Lower bounds from spin-reflection positivity for an acyclic C₁₂H₁₄ non-Kekulé diradical in the Hubbard model

The molecule is C₁₂H₁₄, with the SMILES [CH2]C(=C)C(=C)C=C([CH2])C(=C)C=C. Its 12 carbons, numbered in that order, have one π orbital each, and the 11 bonds are 1–2–3, 4–5, 6–7–8, 9–10, 11–12, 2–4, 4–6, 7–9 and 9–11. The Hamiltonian is H = −t Σ hᵢⱼ + U Σ nᵢ↑nᵢ↓, where hᵢⱼ = Σσ (c†ᵢσ cⱼσ + h.c.) hops along a bond. Here t = 1 and U = 2, so energies are in units of t.

E(M) is the lowest energy of this finite lattice model with 12 π electrons and Sᶻ = M, that is, with total spin at least M. We certify these energies and the spin gap.

Bounds are rounded outwards (lower ones down, upper ones up), unless marked ≈. Differences and percentages come from the printed numbers, and errors marked < are rounded up.

Atoms 1, 3, 4, 7, 10 and 11 form one sublattice, against six in the other, and we start from half the difference, M = 0. Exchange particles and holes for the down spins, with a sign on one sublattice. A state becomes a 924×924 matrix W, indexed by the occupations a of six up electrons and b of six down holes. H acts as L(W) = TW + WT + D∘W, where T is the spinless hopping, ∘ multiplies entries, and D(a, b) = 12 − 2a·b. The cross term is minus a Gram matrix.

Replacing a Hermitian W by |W| can't raise that term and changes no other, so some lowest state has W₀ ⪰ 0 (Lieb). If W ≻ 0 and L(W) ⪰ eW, then E(0) tr(W₀W) = tr(W₀L(W)) ≥ e tr(W₀W). This matrix form of Barta's bound needs only 924×924 factorizations for 853,776 amplitudes. The Hückel levels are ±2.192, ±1.891, ±1.255, ±0.865, ±0.544 and 0 (twice). W = 1 has L(W) = 2T, so the lowest six give e ≈ 2×(−6.747) = −13.494. The best determinant found gives −8.22895 and a converged Lanczos vector −8.96005. Errors below are measured from the latter, as shares of the correlation energy between the two, 0.73110.

The matrix exp(−βT) is a projected spin-density-wave state, and multiplying its entries by exp(−gD), a Gutzwiller factor, keeps it positive. With tr W² = 1 and δ = 10⁻⁷ added to the diagonal, the largest e and the Rayleigh quotient bracket E(0) (a dash is below −100):

β | g = 0 | g = 0.05 | g = 0.1 | g = 0.2 | g = 0.3
0.3 | [−10.8, −5.5] | [−11.0, −5.1] | [−11.2, −4.8] | [−11.5, −4.1] | [−11.8, −3.5]
0.5 | [−9.87, −7.2] | [−10.1, −7.0] | [−10.3, −6.7] | [−10.7, −6.0] | [−11.0, −5.2]
0.7 | [−22, −8.02] | [−9.87, −7.9] | [−9.70, −7.7] | [−10.1, −7.2] | [−10.5, −6.5]
1.5 | [–, −8.32] | [−42, −8.57] | [−18.6, −8.71] | [−9.36, −8.70] | [−9.65, −8.34]
3 | [–, −8.04] | [−60, −8.39] | [−31, −8.64] | [−16.4, −8.83] | [−14.0, −8.65]
10 | [–, −7.9] | [–, −8.28] | [−75, −8.55] | [−48, −8.79] | [−40, −8.65]

The best lower bound here, at β = 1.5 and g = 0.2, errs by 55%, and the best upper bound, at β = 3 and g = 0.2, by 18%. The latter state's own lower bound is worse than that of W = 1. Lanczos vectors grown from W = 1 needn't be positive, so δ is tuned for their lower bounds.

steps | least eigenvalue of W | δ | E(0) ≥ | error | E(0) ≤ | error
4 | −0.03 | 0.1 | −11.06 | 287% | −7.261 | 232%
8 | −0.009 | 0.03 | −9.74 | 107% | −8.732 | 31%
12 | −0.007 | 0.1 | −10.95 | 272% | −8.923 | 5.1%
16 | −8×10⁻⁴ | 0.01 | −10.66 | 233% | −8.9577 | 0.32%
24 | −3×10⁻⁵ | 0.001 | −9.63 | 92% | −8.96004 | 0.0014%
32 | −9×10⁻⁷ | 3×10⁻⁵ | −9.009 | 6.7% | −8.96005 | <0.002%

After 87 Lanczos steps, W's eigenvalues begin 0.623, 0.623, 0.170, 0.170 and 0.153, and 14 of the 924 are below 10⁻⁷. With δ = 10⁻⁹ it proves −8.96007 ≤ E(0) ≤ −8.96005, in 11 s. Other sectors go the same way.

M | size of W | free electrons | E(M) ≥ | E(M) ≤ | E(M) − E(M − 1)
0 | 924 | −13.494 | −8.9601 | −8.9600 | –
1 | 792 | −13.494 | −8.9277 | −8.9275 | [0.0323, 0.0326]
2 | 495 | −12.406 | −8.2412 | −8.2411 | [0.6863, 0.6866]
3 | 220 | −10.676 | −7.1486 | −7.1485 | [1.0925, 1.0927]
4 | 66 | −8.166 | −5.5284 | −5.5283 | [1.6201, 1.6203]
5 | 12 | −4.384 | −2.9031 | −2.9030 | [2.6252, 2.6254]
6 | 1 | 0.000 | 0.0000 | 0.0000 | [2.9030, 2.9031]

So the ground state is a singlet, and the lowest state of higher spin is 0.0323 to 0.0326 above it, against 0.000 for free electrons.